Foreseeing from small pieces where a 2-RDM bound needs help: one C–N π bond and two N–H σ bonds of the methaniminium ion with the three bonds at N each 8° out of plane

The methaniminium ion (CH₄N⁺, SMILES C=[NH2+]), with the three bonds at N each 8° out of plane. Bond lengths in Å: C–N 1.26; N–H5, N–H6 1.02. We keep 6 electrons in 6 localized RHF/def2-SVP orbitals, and freeze the other 10. Filled in the mean field: 1 = σ(N–H5), 2 = σ(N–H6), 3 = π(C–N). Empty: 4 = π*(C–N), 5 = σ*(N–H5), 6 = σ*(N–H6).

H = Σ h_pq E_pq + ½ Σ (pq|rs)(E_pq E_rs − δ_qr E_ps), where E_pq = a_p†a_q + b_p†b_q, and a and b annihilate up and down electrons. Our bounds are for this finite model, defined by these rounded integrals, with h_pq = h_qp, (pq|rs) = (qp|rs) = (rs|pq) and all others zero. Repulsion integrals under 12 were replaced by their mean field. All energies are in millihartree.
h11 = −3827, h22 = −3827, h33 = −3286, h44 = −2461, h55 = −2646, h66 = −2646, h12 = −164, h13 = 36, h14 = 65, h15 = −500, h16 = −50, h23 = 36, h24 = 65, h25 = −50, h26 = −500, h34 = 573, h45 = −23, h46 = −23, h56 = −9
(11|11) = 781, (11|22) = 497, (11|33) = 500, (11|44) = 395, (11|55) = 676, (11|66) = 448, (22|22) = 781, (22|33) = 500, (22|44) = 395, (22|55) = 448, (22|66) = 676, (33|33) = 557, (33|44) = 482, (33|55) = 445, (33|66) = 445, (44|44) = 545, (44|55) = 355, (44|66) = 355, (55|55) = 665, (55|66) = 406, (66|66) = 665
(12|12) = 24, (13|13) = 34, (14|14) = 19, (15|15) = 163, (16|16) = 20, (23|23) = 34, (24|24) = 19, (25|25) = 20, (26|26) = 163, (34|34) = 131, (35|35) = 17, (36|36) = 17, (56|56) = 16
(11|12) = 23, (11|13) = −14, (11|14) = −22, (11|15) = 62, (11|24) = −15, (11|25) = 25, (11|26) = 124, (11|34) = −132, (22|12) = 23, (22|14) = −15, (22|15) = 124, (22|16) = 25, (22|23) = −14, (22|24) = −22, (22|26) = 62, (22|34) = −132, (33|15) = 114, (33|26) = 114, (33|34) = −86, (33|56) = −19, (44|15) = 82, (44|26) = 82, (44|34) = 33, (44|56) = −15, (55|12) = 12, (55|14) = −17, (55|24) = −12, (55|25) = 21, (55|26) = 109, (55|34) = −112, (66|12) = 12, (66|14) = −12, (66|15) = 109, (66|16) = 21, (66|24) = −17, (66|34) = −112
(12|16) = 18, (12|25) = 18, (12|34) = −12, (12|56) = 15, (13|14) = −22, (13|23) = 13, (13|34) = 13, (13|35) = 19, (13|45) = −15, (14|35) = −13, (14|45) = 12, (15|26) = 56, (15|34) = −50, (16|25) = 14, (16|56) = 16, (23|24) = −22, (23|34) = 13, (23|36) = 19, (23|46) = −15, (24|36) = −13, (24|46) = 12, (25|56) = 16, (26|34) = −50, (35|45) = −12, (36|46) = −12

We want to raise a lower bound on the energy E of the lowest singlet. In a large molecule, trying every condition would be too slow. Can small pieces of it, as in the method of increments, tell us which to add? The variational 2-RDM (two-electron reduced density matrix) lower bound, or bootstrap, is a semidefinite program. Its unknowns are the one- and two-body moments (expectation values), and it minimizes ⟨H⟩ under conditions that the true state meets. The moments that it finds, the minimizer, need not be those of any state. They can be taken real, and averaged over spin rotations. We start with the sum rules ⟨N⟩ = 6, ⟨E_pq N⟩ = 6⟨E_pq⟩ and ⟨S²⟩ = 0, and with ⟨O†O⟩ ≥ 0 for every O that removes two electrons (the P condition), adds two (Q) or moves one (G). At each step we try several further conditions, and keep the cheapest that gains at least three quarters as much as the best.

For orbital 1, say, α1 = a1†a1, β1 = b1†b1, α1′ = 1 − α1, n1 = E11, m1 = 2 − n1, S1 is its spin, and z1, s1 and d1 project on zero, single and double occupation. A configuration lists the number of electrons in each orbital. The upper bound comes from a trial state, here the lowest singlet eigenvector, at −14017.376. Its main configurations, with their weights rounded down, are 222000 95.5%, 220200 2.1%, 022020 0.67%, 202002 0.67%, 121110 0.23%, 211101 0.23%. Numbers are computed in floating point unless they are called proved. Proved bounds are rounded outwards. Unproved energies and gains can be off by 1 in their last digit, as we round them so that they add up. Working uses the printed numbers, an expectation value given without working uses the unrounded moments, and a 0 may be a small number rounded.

We group each empty orbital with the filled one with which it has the largest exchange integral (pq|pq), which gives {1,5}, {2,6} and {3,4}. A piece is a few of these groups, with the other orbitals frozen at their mean-field occupations. P, Q and G are exact for two electrons or two holes, so the error starts with pairs of groups. We compare them with the lowest singlet of each such piece that has two to four empty orbitals.
piece | filled orbitals | largest integral that excites both | gap
{1,2,5,6} | σ(N–H5) and σ(N–H6) | (15|26) = 56 | 0.952
{1,3,4,5} | σ(N–H5) and π(C–N) | (15|34) = −50 | 1.286
{2,3,4,6} | σ(N–H6) and π(C–N) | (26|34) = −50 | 1.286
If these errors simply added, the whole bound's would be 3.524.

Step 1. P, Q and G give −14020.877, which leaves a gap of 3.501. We show a few of the moments, rounded, in units of 10⁻⁵. We mostly pick ones that differ a lot from the trial state's, or that a test below depends on.
moment | meaning | trial state | minimizer
z3 | π(C–N) empty | 2264 | 2565
m2m3 | holes in σ(N–H6) times holes in π(C–N) | 342 | 754
m2n6 | holes in σ(N–H6) times electrons in σ*(N–H6) | 3224 | 3704
n4n5 | electrons in π*(C–N) times electrons in σ*(N–H5) | 343 | 778
n4n6 | electrons in π*(C–N) times electrons in σ*(N–H6) | 343 | 778
S3·S4 | spin correlation of π(C–N) and π*(C–N) | −350 | −343
E51² | a pair from σ(N–H5) to σ*(N–H5) | −16633 | −17944
Against the trial state, the minimizer changes the terms of H that move no electrons by +4.49. Among the others, it saves most on moving a pair from σ(N–H5) to σ*(N–H5) (−2.14), then a pair from σ(N–H6) to σ*(N–H6) (−2.14), then a pair from π(C–N) to π*(C–N) (−1.76).
With K = n4 + n5 + n6 electrons excited, ⟨K(K − 1)⟩/⟨K⟩ would be 1 for double excitations alone. It is 1.03 in the trial state and 1.32 in the minimizer, whose excitations come in larger bunches.

To find the numbered tests, we scan thousands of simple inequalities at the minimizer, and pick a few that it breaks, favouring short ones with a large estimated gain.

(1) An odd number of electrons in π*(C–N) leaves a net spin. With Y = n4 − 1 and T = 2 S3 + S4, Y + 2Tz is odd, so its square is at least 1, and averaging over rotations gives 3Y² + 4T² ≥ 3.
⟨Y²⟩ = ⟨1 − n4 + 2 d4⟩ = 100000 − 5550 + 2(2502) = 99454
⟨T²⟩ = ⟨3 s3 + ¾ s4 + 4 S3·S4⟩ = 3(418) + ¾(547) + 4(−343) ≈ 292
⟨3Y² + 4T² − 3⟩ = 3(99454) + 4(292) − 300000 = −470, which is impossible. The trial state gives 2447.

Erdahl's T2 condition is ⟨O†O + OO†⟩ ≥ 0 for any sum O of products of a creator followed by two annihilators. The three-body terms cancel.
(2) This tests the amplitude for moving two electrons from σ(N–H6) and π*(C–N) to π(C–N) and σ*(N–H6) with the T2 operators u = E32a6, v = E46a6 and w = E23a6, writing (u,v) for ⟨u†v + vu†⟩.
(u,u) = ⟨m2 − ½ m2m3 − ½ m2n6 + ½ m3n6 − 2 S2·S3⟩ = 1992 − ½(754) − ½(3704) + ½(796) − 2(−75) = 311
(v,v) = ⟨½ n4 + d6 − ½ n4n6⟩ = ½(5550) + 858 − ½(778) = 3244
(w,w) = ⟨m3 − ½ m2m3 + ½ m2n6 − ½ m3n6 − 2 S2·S3⟩ = 5549 − ½(754) + ½(3704) − ½(796) − 2(−75) = 6776
(u,v) = ⟨½ E32E64⟩ = ½(2596) = 1298
(u,w) = ⟨E32²⟩ = 596
(v,w) = ⟨½ E23E64⟩ = ½(131) = 65.5
For O = 10u − 4v − w, (O,O) = 100(311) + 16(3244) + 6776 − 80(1298) − 20(596) + 8(65.5) = −25456, which is impossible. The trial state gives 11811.

T1 is like T2, but for products of three annihilators. Braces limit O to some orbitals. Doublet or quartet limits O to that spin. We can ask that a few orbitals have a positive reduced density matrix, with only the electron numbers and spins that the other orbitals can complete. Its higher moments are new unknowns, shared with any other condition on those orbitals.
A condition's cost is its number of Lagrange multipliers: one for an equation or inequality, and r(r + 1)/2 for each spin block with r rows, which makes 2034 for P, Q and G. Its gain is the rise in the bound when we add it and solve again. Its gain in its piece is defined in the same way, for the piece made of its own orbitals, with the conditions kept so far that lie there.
condition | cost | gain in its piece | gain
T1 on {1,2,5,6} | 220 | 0.894 | 0.748
T1 on {1,3,4,5} | 220 | 1.180 | 0.844
T1 on {2,3,4,6} | 220 | 1.180 | 0.844
quartet T2 on {2,3,4,6} | 300 | 1.180 | 0.879
density matrix of {1,2,5,6} | 860 | 0.952 | 1.012
density matrix of {1,3,4,5} | 860 | 1.286 | 0.964
We keep T1 on {1,3,4,5}, and the gap falls to 2.657.

Step 2. The unit is now 10⁻⁴.
moment | meaning | trial state | minimizer
m2m3 | holes in σ(N–H6) times holes in π(C–N) | 34 | 78
m2n6 | holes in σ(N–H6) times electrons in σ*(N–H6) | 322 | 372
m3n4 | holes in π(C–N) times electrons in π*(C–N) | 966 | 1028
n4n6 | electrons in π*(C–N) times electrons in σ*(N–H6) | 34 | 77
E62² | a pair from σ(N–H6) to σ*(N–H6) | −1663 | −1796
⟨K(K − 1)⟩/⟨K⟩ is 1.22, against 1.03 in the trial state.

The negative eigenvalues of the whole T1 matrix, over spin orbitals, add up to −421 in those units, with most weight on products of the orbitals 236 (10%), 246 (9%), 126 (8%) and 256 (7%). Those of T2 add up to −1809, led by 4†26 (4%), 3†26 (4%), 2†34 (4%) and 6†26 (3%).

(3) This tests the amplitude for moving two electrons from σ(N–H6) and π*(C–N) to π(C–N) and σ*(N–H6) with the T1 operators u = a2b4a6, v = a3a4b4 and w = a3a6b6.
(u,u) = ⟨α2β4α6 + α2′β4′α6′⟩ = ⟨½ m2 − ¼ m2n4 − ¼ m2n6 + ¼ n4n6 − ⅓ S2·S4 + ⅓ S2·S6 − ⅓ S4·S6⟩ = ½(201) − ¼(78) − ¼(372) + ¼(77) − ⅓(7) + ⅓(−19) − ⅓(−10) ≈ 1.9
(v,v) = ⟨α3α4β4 + α3′α4′β4′⟩ = ⟨½ m3 + d4 − ½ m3n4⟩ = ½(546) + 243 − ½(1028) = 2
(w,w) = ⟨α3α6β6 + α3′α6′β6′⟩ = ⟨½ m3 + d6 − ½ m3n6⟩ = ½(546) + 87 − ½(79) = 320.5
(u,v) = ⟨−a2†a6†a4a3⟩ = ⟨−⅙ E23E64 + ⅙ E63E24⟩ = −⅙(19) + ⅙(17) ≈ −0.3
(u,w) = ⟨−a3†b6†b4a2⟩ = ⟨−⅓ E32E64 − ⅙ E62E34⟩ = −⅓(254) − ⅙(−236) ≈ −45
(v,w) = ⟨a6†b6†b4a4⟩ = ⟨½ E64²⟩ = ½(67) = 33.5
For O = 5u − 3v + w, (O,O) = 25(1.9) + 9(2) + 320.5 − 30(−0.3) + 10(−45) − 6(33.5) = −256, which is impossible. The trial state gives 95.

(4) This tests the amplitude for moving two electrons from σ(N–H6) and π*(C–N) to π(C–N) and σ*(N–H6) with the T2 operators u = E32a6, v = E46a6 and w = E31a6.
(u,u) = ⟨m2 − ½ m2m3 − ½ m2n6 + ½ m3n6 − 2 S2·S3⟩ = 201 − ½(78) − ½(372) + ½(79) − 2(−7) = 29.5
(v,v) = ⟨½ n4 + d6 − ½ n4n6⟩ = ½(548) + 87 − ½(77) = 322.5
(w,w) = ⟨m1 − ½ m1m3 − ½ m1n6 + ½ m3n6 − 2 S1·S3⟩ = 196 − ½(44) − ½(50) + ½(79) − 2(−17) = 222.5
(u,v) = ⟨½ E32E64⟩ = ½(254) = 127
(u,w) = ⟨−E21 + ½ E21n6 + E23E31⟩ = −28 + ½(19) + (−22) = −40.5
(v,w) = ⟨½ E31E64⟩ = ½(−29) = −14.5
For O = 8u − 3v + w, (O,O) = 64(29.5) + 9(322.5) + 222.5 − 48(127) + 16(−40.5) − 6(−14.5) = −1644, which is impossible. The trial state gives 818.

condition | cost | gain in its piece | gain
quartet T2 on {1,2,5,6} | 300 | 0.894 | 0.392
quartet T2 on {1,3,4,5} | 300 | 0.000 | 0.046
quartet T2 on {2,3,4,6} | 300 | 1.180 | 0.777
density matrix of {1,2,5,6} | 860 | 0.952 | 1.027
density matrix of {1,3,4,5} | 860 | 0.106 | 0.120
density matrix of {2,3,4,6} | 860 | 1.286 | 0.919
The last addition has cut the gain of the density matrix of {1,3,4,5} from 0.964 to 0.120. We keep quartet T2 on {2,3,4,6}, and the gap falls to 1.880.

Step 3.
moment | meaning | trial state | minimizer
m2n5 | holes in σ(N–H6) times electrons in σ*(N–H5) | 24 | 60
m3n4 | holes in π(C–N) times electrons in π*(C–N) | 966 | 1002
n5n6 | electrons in σ*(N–H5) times electrons in σ*(N–H6) | 20 | 59
E51² | a pair from σ(N–H5) to σ*(N–H5) | −1663 | −1729
E21E65 | electrons from σ(N–H5) to σ(N–H6) and from σ*(N–H5) to σ*(N–H6) | −10 | −25
⟨K(K − 1)⟩/⟨K⟩ is 1.19, against 1.03 in the trial state.

(5) This tests the amplitude for moving two electrons from σ(N–H5) and σ*(N–H5) to σ(N–H6) and σ*(N–H6) with the T1 operators u = b1a4a5, v = b2a4a6 and w = a3a4b4.
(u,u) = ⟨β1α4α5 + β1′α4′α5′⟩ = ⟨½ m1 − ¼ m1n4 − ¼ m1n5 + ¼ n4n5 − ⅓ S1·S4 − ⅓ S1·S5 + ⅓ S4·S5⟩ = ½(198) − ¼(54) − ¼(350) + ¼(53) − ⅓(9) − ⅓(−20) + ⅓(−18) ≈ 8.9
(v,v) = ⟨β2α4α6 + β2′α4′α6′⟩ = ⟨½ m2 − ¼ m2n4 − ¼ m2n6 + ¼ n4n6 − ⅓ S2·S4 − ⅓ S2·S6 + ⅓ S4·S6⟩ = ½(198) − ¼(55) − ¼(350) + ¼(51) − ⅓(9) − ⅓(−20) + ⅓(−18) ≈ 8.2
(w,w) = ⟨α3α4β4 + α3′α4′β4′⟩ = ⟨½ m3 + d4 − ½ m3n4⟩ = ½(537) + 234 − ½(1002) = 1.5
(u,v) = ⟨a6†b2†b1a5⟩ = ⟨⅓ E21E65 + ⅙ E61E25⟩ = ⅓(−25) + ⅙(−19) = −11.5
(u,w) = ⟨−a5†b1†b4a3⟩ = ⟨−⅙ E13E54 − ⅓ E53E14⟩ = −⅙(19) − ⅓(0) ≈ −3.2
(v,w) = ⟨−a6†b2†b4a3⟩ = ⟨−⅙ E23E64 − ⅓ E63E24⟩ = −⅙(20) − ⅓(0) ≈ −3.3
For O = u + v + w, (O,O) = 8.9 + 8.2 + 1.5 + 2(−11.5) + 2(−3.2) + 2(−3.3) = −17.4, which is impossible. The trial state gives 10.2.

T2′ extends T2 by letting each of its two squares add its own single annihilators, on any of the same orbitals, to O.
condition | cost | gain in its piece | gain
T1 on {2,3,4,6} | 220 | 0.000 | 0.015
density matrix of {1,2,5,6} | 860 | 0.952 | 0.764
T2′ on {1,2,5,6} | 2928 | 0.949 | 0.593
T2′ on {1,3,4,5} | 2928 | 0.092 | 0.054
T2′ on {2,3,4,6} | 2928 | 0.092 | 0.053
We keep the density matrix of {1,2,5,6}, and the gap falls to 1.116.

Step 4.
moment | meaning | trial state | minimizer
m3n4 | holes in π(C–N) times electrons in π*(C–N) | 966 | 1001
S1·S3 | spin correlation of σ(N–H5) and π(C–N) | −13 | −19
S4·S5 | spin correlation of π*(C–N) and σ*(N–H5) | −14 | −19
E64² | a pair from π*(C–N) to σ*(N–H6) | 43 | 55
E41E53 | electrons from σ(N–H5) to π*(C–N) and from π(C–N) to σ*(N–H5) | 68 | 156
Against the trial state, the minimizer changes the terms of H that move no electrons by +2.28. Among the others, it saves most on moving two electrons from σ(N–H5) and π(C–N) to π*(C–N) and σ*(N–H5) (−0.65), then two electrons from σ(N–H6) and π(C–N) to π*(C–N) and σ*(N–H6) (−0.58), then two electrons from σ(N–H5) and σ(N–H6) to σ*(N–H5) and σ*(N–H6) (−0.47).

The negative eigenvalues of T1 add up to −99, led by 345 (9%), 134 (9%), 344 (7%) and 334 (7%). Those of T2 add up to −482, led by 4†34 (7%), 3†34 (6%), 3†26 (4%) and 2†34 (4%).

(6) This tests the amplitude for moving a pair from π*(C–N) to σ*(N–H6) with the T1 operators u = a3a4b4, v = a3a5b5 and w = a3a6b6.
(u,u) = ⟨α3α4β4 + α3′α4′β4′⟩ = ⟨½ m3 + d4 − ½ m3n4⟩ = ½(536) + 234 − ½(1001) = 1.5
(v,v) = ⟨α3α5β5 + α3′α5′β5′⟩ = ⟨½ m3 + d5 − ½ m3n5⟩ = ½(536) + 74 − ½(46) = 319
(w,w) = ⟨α3α6β6 + α3′α6′β6′⟩ = ⟨½ m3 + d6 − ½ m3n6⟩ = ½(536) + 75 − ½(53) = 316.5
(u,v) = ⟨a5†b5†b4a4⟩ = ⟨½ E54²⟩ = ½(39) = 19.5
(u,w) = ⟨a6†b6†b4a4⟩ = ⟨½ E64²⟩ = ½(55) = 27.5
(v,w) = ⟨a6†b6†b5a5⟩ = ⟨½ E65²⟩ = ½(27) = 13.5
For O = 15u − v − w, (O,O) = 225(1.5) + 319 + 316.5 − 30(19.5) − 30(27.5) + 2(13.5) = −410, which is impossible. The trial state gives 140.

condition | cost | gain in its piece | gain
T1 on {1,2,5,6} | 220 | 0.000 | 0.000
quartet T2 on {1,2,5,6} | 300 | 0.000 | 0.000
density matrix of {1,3,4,5} | 860 | 0.106 | 0.157
density matrix of {2,3,4,6} | 860 | 0.106 | 0.259
T2′ on {1,2,5,6} | 2928 | 0.000 | 0.000
T2′ on {2,3,4,6} | 2928 | 0.092 | 0.162
The last addition has raised the gain of T2′ on {2,3,4,6} from 0.053 to 0.162. We keep the density matrix of {2,3,4,6}, and the gap falls to 0.857.

Step 5. The unit is now 10⁻⁵.
moment | meaning | trial state | minimizer
n4 | electrons in π*(C–N) | 5201 | 5340
m1n5 | holes in σ(N–H5) times electrons in σ*(N–H5) | 3224 | 3338
S3·S5 | spin correlation of π(C–N) and σ*(N–H5) | 58 | 86
E21² | a pair from σ(N–H5) to σ(N–H6) | 264 | 303
E51E43 | electrons from σ(N–H5) to σ*(N–H5) and from π(C–N) to π*(C–N) | 8092 | 8601

(7) This tests the amplitude for moving a pair from σ(N–H5) to π(C–N) with the T1 operators u = a1b1a5, v = a2b2a5 and w = a3b3a5.
(u,u) = ⟨α1β1α5 + α1′β1′α5′⟩ = ⟨½ n5 + z1 − ½ m1n5⟩ = ½(1909) + 736 − ½(3338) = 21.5
(v,v) = ⟨α2β2α5 + α2′β2′α5′⟩ = ⟨½ n5 + z2 − ½ m2n5⟩ = ½(1909) + 736 − ½(246) = 1567.5
(w,w) = ⟨α3β3α5 + α3′β3′α5′⟩ = ⟨½ n5 + z3 − ½ m3n5⟩ = ½(1909) + 2321 − ½(455) = 3048
(u,v) = ⟨a2†b2†b1a1⟩ = ⟨½ E21²⟩ = ½(303) = 151.5
(u,w) = ⟨a3†b3†b1a1⟩ = ⟨½ E31²⟩ = ½(463) = 231.5
(v,w) = ⟨a3†b3†b2a2⟩ = ⟨½ E32²⟩ = ½(435) = 217.5
For O = 14u − v − w, (O,O) = 196(21.5) + 1567.5 + 3048 − 28(151.5) − 28(231.5) + 2(217.5) = −1459.5, which is impossible. The trial state gives 839.

condition | cost | gain in its piece | gain
T1 on {1,2,5,6} | 220 | 0.000 | 0.000
quartet T2 on {1,3,4,5} | 300 | 0.000 | 0.000
T2′ on {1,3,4,5} | 2928 | 0.092 | 0.106
T2′ on {2,3,4,6} | 2928 | 0.000 | 0.000
We keep T2′ on {1,3,4,5}, and the gap falls to 0.751.

Step 6.
moment | meaning | trial state | minimizer
n4 | electrons in π*(C–N) | 5201 | 5329
m3n4 | holes in π(C–N) times electrons in π*(C–N) | 9659 | 9895
S3·S5 | spin correlation of π(C–N) and σ*(N–H5) | 58 | 85
E13E54 | electrons from π(C–N) to σ(N–H5) and from π*(C–N) to σ*(N–H5) | 157 | 195
E51E43 | electrons from σ(N–H5) to σ*(N–H5) and from π(C–N) to π*(C–N) | 8092 | 8580

The negative eigenvalues of T1 add up to −378, led by 125 (9%), 346 (9%), 344 (8%) and 135 (8%). Those of T2 add up to −1936, led by 3†34 (9%), 4†34 (7%), 5†15 (5%) and 4†15 (4%).

(8) This tests the amplitude for moving two electrons from π(C–N) and π*(C–N) to σ(N–H5) and σ*(N–H5) with the T1 operators u = a3a4b4, v = a1b4a5 and w = a2b4a6.
(u,u) = ⟨α3α4β4 + α3′α4′β4′⟩ = ⟨½ m3 + d4 − ½ m3n4⟩ = 28
(v,v) = ⟨α1β4α5 + α1′β4′α5′⟩ = ⟨½ m1 − ¼ m1n4 − ¼ m1n5 + ¼ n4n5 − ⅓ S1·S4 + ⅓ S1·S5 − ⅓ S4·S5⟩ = 73
(w,w) = ⟨α2β4α6 + α2′β4′α6′⟩ = ⟨½ m2 − ¼ m2n4 − ¼ m2n6 + ¼ n4n6 − ⅓ S2·S4 + ⅓ S2·S6 − ⅓ S4·S6⟩ = 83
(u,v) = ⟨−a1†a5†a4a3⟩ = ⟨−⅙ E13E54 + ⅙ E53E14⟩ = −32
(u,w) = ⟨−a2†a6†a4a3⟩ = ⟨−⅙ E23E64 + ⅙ E63E24⟩ = −31
(v,w) = ⟨a2†a6†a5a1⟩ = ⟨⅙ E21E65 − ⅙ E61E25⟩ = −20
For O = 2u + v + w, (O,O) = 4(28) + 73 + 83 + 4(−32) + 4(−31) + 2(−20) = −24, which is impossible. The trial state gives 21.3.

condition | cost | gain in its piece | gain
T1 on {1,2,5,6} | 220 | 0.000 | 0.000
T1 on {2,3,4,6} | 220 | 0.000 | 0.000
quartet T2 on {1,2,5,6} | 300 | 0.000 | 0.000
quartet T2 on {1,3,4,5} | 300 | 0.000 | 0.000
density matrix of {1,3,4,5} | 860 | 0.014 | 0.194
We keep the density matrix of {1,3,4,5}, and the gap falls to 0.557.

At four of the six steps, a condition with the largest gain in its piece also gained most in the whole. But at one of those steps it shared that largest gain with one that did worse in the whole. These six additions cost 6028. Leaving out each addition in turn would lose 0.000, 0.000, 1.066, 0.402, 0.000 and 0.194. So T2′ on {1,3,4,5}, for one, could now be dropped. For comparison, P, Q and G would leave 0.690 with all of T1 at a cost of 2695, or 0.096 with all of T2′ at a cost of 30201.

For the conditions that we kept, the Lagrange multipliers write H as a constant plus terms with nonnegative expectation values (a sum-of-squares certificate, too long to print). Rounding them and the trial state, checking in exact arithmetic and rounding the result outwards proves −14017.934 ≤ E ≤ −14017.375.
Evaluating the certificate in the trial state shows where the remaining gap is, rounded so as to add up: 0.030 in P, 0.039 in Q, 0.322 in G, 0.065 in the density matrix of {1,2,5,6}, 0.051 in the density matrix of {2,3,4,6} and 0.050 in the density matrix of {1,3,4,5}. The other conditions have under 0.001 each.